Six bosons around a charge 18 in a plasma of screening length 5/18

In atomic units and in the continuum, six bosons around a fixed nucleus have H = Σ (pᵢ²/2 − 18y(rᵢ)) + Σ y(rᵢⱼ), with y = e^(−3.6r)/r and 15 pairs. Bound the lowest energy E.

Final and intermediate bounds are rounded outwards (lower ones down, upper ones up). Gaps come from the printed bounds.

1. Hulthén's potential. The s levels of Hulthén's −18δ/(e^(δr) − 1) are −(18/k − kδ/2)₊²/2, for k = 1, 2, …. The same formula with k > ℓ bounds the others, as lowering the centrifugal 1/r² to δ²/(4 sinh²(δr/2)) keeps it solvable. With δ = 3.6 that potential lies below −18y, so without repulsion E ≥ −6·16.2²/2 ≥ −787.4.
δ = 7.2 fits better: with x = 3.6r, y exceeds δ/(e^(δr) − 1) by 3.6e^(−x)(1/x − 1/sinh x) ≤ 3.6x·e^(−x)/6 < 3.6/16. That costs at most 4.05 a particle, and E ≥ −6·(14.4²/2 + 4.05) ≥ −646.4.

2. Bazley's projection. That potential's ground state is (e^(−14.4r) − e^(−21.6r))/r, at −103.68, and everything else lies at least 102.06 higher. In it
⟨e^(3.6r)⟩ = (1/25.2 − 2/32.4 + 1/39.6)/(1/28.8 − 2/36 + 1/43.2) ≤ 1.386,
⟨r·e^(3.6r)⟩ = (1/25.2² − 2/32.4² + 1/39.6²)/(1/28.8 − 2/36 + 1/43.2) ≤ 0.1328.
As 1/y(r₁₂) ≤ (r₁ + r₂)e^(3.6(r₁ + r₂)), Cauchy–Schwarz makes y(r₁₂) at least 1/(2·1.386·0.1328) ≥ 2.716 times the projector on two such orbitals. With n particles in the orbital, the extra energy is at least 15·2.716 (n = 6), 10·2.716 + 102.06 (n = 5), 6·2.716 + 2·102.06 (n = 4), 3·2.716 + 3·102.06 (n = 3), 2.716 + 4·102.06 (n = 2), 5·102.06 (n = 1) or 6·102.06 (n = 0). So E ≥ −646.4 + 15·2.716 ≥ −605.7.

3. Trial states. In e^(−18r), ⟨y(r)⟩ = 4·18³/39.6² ≥ 14.8760. The distance u = r₁₂ has the density (2916u² + 104976u³ + 1259712u⁴)e^(−36u), so ⟨y(r₁₂)⟩ = 18³/(2·39.6²) + 2·18⁴/39.6³ + 4·18⁵/39.6⁴ ≤ 8.3140. Hence E ≤ 6·(18²/2 − 18·14.8760) + 15·8.3140 ≤ −509.8.
In e^(−16r), ⟨y(r)⟩ = 4·16³/35.6² ≥ 12.9276 and ⟨y(r₁₂)⟩ = 16³/(2·35.6²) + 2·16⁴/35.6³ + 4·16⁵/35.6⁴ ≤ 7.1324. Hence E ≤ 6·(16²/2 − 18·12.9276) + 15·7.1324 ≤ −521.1.

Result: −605.7 ≤ E ≤ −521.1. Relative to the trial state's total binding, 521.1, the gaps are 51.1% (δ = 3.6), 24.0% (δ = 7.2) and 16.2% (Bazley). With one particle fewer the energy is at least −5·(103.68 + 4.05) + 10·2.716 ≥ −511.5, so the last one is bound by at least 9.6.

Second case. Six bosons around a fixed nucleus have H = Σ (pᵢ²/2 − 18y(rᵢ)) + Σ y(rᵢⱼ), with y = e^(−6.3r)/r and 15 pairs.

1. Hulthén's potential. With δ = 6.3 that potential lies below −18y, so without repulsion E ≥ −6·14.85²/2 ≥ −661.6.
δ = 12.6 fits better: with x = 6.3r, y exceeds δ/(e^(δr) − 1) by 6.3e^(−x)(1/x − 1/sinh x) ≤ 6.3x·e^(−x)/6 < 6.3/16. That costs at most 7.09 a particle, and E ≥ −6·(11.7²/2 + 7.09) ≥ −453.3.

2. Bazley's projection. That potential's ground state is (e^(−11.7r) − e^(−24.3r))/r, at −68.445, and everything else lies at least 68.445 higher. In it
⟨e^(6.3r)⟩ = (1/17.1 − 2/29.7 + 1/42.3)/(1/23.4 − 2/36 + 1/48.6) ≤ 1.906,
⟨r·e^(6.3r)⟩ = (1/17.1² − 2/29.7² + 1/42.3²)/(1/23.4 − 2/36 + 1/48.6) ≤ 0.2207.
As 1/y(r₁₂) ≤ (r₁ + r₂)e^(6.3(r₁ + r₂)), Cauchy–Schwarz makes y(r₁₂) at least 1/(2·1.906·0.2207) ≥ 1.188 times the projector on two such orbitals. With n particles in the orbital, the extra energy is at least 15·1.188 (n = 6), 10·1.188 + 68.445 (n = 5), 6·1.188 + 2·68.445 (n = 4), 3·1.188 + 3·68.445 (n = 3), 1.188 + 4·68.445 (n = 2), 5·68.445 (n = 1) or 6·68.445 (n = 0). So E ≥ −453.3 + 15·1.188 ≥ −435.5.

3. Trial states. In e^(−18r), ⟨y(r)⟩ = 4·18³/42.3² ≥ 13.0375. The distance u = r₁₂ has the density (2916u² + 104976u³ + 1259712u⁴)e^(−36u), so ⟨y(r₁₂)⟩ = 18³/(2·42.3²) + 2·18⁴/42.3³ + 4·18⁵/42.3⁴ ≤ 6.7645. Hence E ≤ 6·(18²/2 − 18·13.0375) + 15·6.7645 ≤ −334.5.
In e^(−15.3r), ⟨y(r)⟩ = 4·15.3³/36.9² ≥ 10.5215 and ⟨y(r₁₂)⟩ = 15.3³/(2·36.9²) + 2·15.3⁴/36.9³ + 4·15.3⁵/36.9⁴ ≤ 5.3054. Hence E ≤ 6·(15.3²/2 − 18·10.5215) + 15·5.3054 ≤ −354.4.

Result: −435.5 ≤ E ≤ −354.4. Relative to the trial state's total binding, 354.4, the gaps are 86.7% (δ = 6.3), 27.9% (δ = 12.6) and 22.9% (Bazley). With one particle fewer the energy is at least −5·(68.445 + 7.09) + 10·1.188 ≥ −365.8, which doesn't prove that the last one is bound.

Third case. Six bosons around a fixed nucleus have H = Σ (pᵢ²/2 − 18y(rᵢ)) + Σ y(rᵢⱼ), with y = e^(−9r)/r and 15 pairs.

1. Hulthén's potential. With δ = 9 that potential lies below −18y, so without repulsion E ≥ −6·13.5²/2 = −2187/4 ≥ −546.8.
δ = 18 fits better: with x = 9r, y exceeds δ/(e^(δr) − 1) by 9e^(−x)(1/x − 1/sinh x) ≤ 9x·e^(−x)/6 < 9/16. That costs at most 10.13 a particle, and E ≥ −6·(9²/2 + 10.13) ≥ −303.8.

2. Bazley's projection. That potential's ground state is (e^(−9r) − e^(−27r))/r, at −40.5, and everything else lies at least 40.5 higher. In it
⟨e^(9r)⟩ = (1/9 − 2/27 + 1/45)/(1/18 − 2/36 + 1/54) = 3.2,
⟨r·e^(9r)⟩ = (1/9² − 2/27² + 1/45²)/(1/18 − 2/36 + 1/54) ≤ 0.5452.
As 1/y(r₁₂) ≤ (r₁ + r₂)e^(9(r₁ + r₂)), Cauchy–Schwarz makes y(r₁₂) at least 1/(2·3.2·0.5452) ≥ 0.2865 times the projector on two such orbitals. With n particles in the orbital, the extra energy is at least 15·0.2865 (n = 6), 10·0.2865 + 40.5 (n = 5), 6·0.2865 + 2·40.5 (n = 4), 3·0.2865 + 3·40.5 (n = 3), 0.2865 + 4·40.5 (n = 2), 5·40.5 (n = 1) or 6·40.5 (n = 0). So E ≥ −303.8 + 15·0.2865 ≥ −299.6.

3. Trial states. In e^(−18r), ⟨y(r)⟩ = 4·18³/45² = 11.52. The distance u = r₁₂ has the density (2916u² + 104976u³ + 1259712u⁴)e^(−36u), so ⟨y(r₁₂)⟩ = 18³/(2·45²) + 2·18⁴/45³ + 4·18⁵/45⁴ = 5.5872. Hence E ≤ 6·(18²/2 − 18·11.52) + 15·5.5872 ≤ −188.3.
In e^(−14r), ⟨y(r)⟩ = 4·14³/37² ≥ 8.01753 and ⟨y(r₁₂)⟩ = 14³/(2·37²) + 2·14⁴/37³ + 4·14⁵/37⁴ ≤ 3.6669. Hence E ≤ 6·(14²/2 − 18·8.01753) + 15·3.6669 ≤ −222.8.

Result: −299.6 ≤ E ≤ −222.8. Relative to the trial state's total binding, 222.8, the gaps are 145% (δ = 9), 36.4% (δ = 18) and 34.5% (Bazley). With one particle fewer the energy is at least −5·(40.5 + 10.13) + 10·0.2865 ≥ −250.3, which doesn't prove that the last one is bound.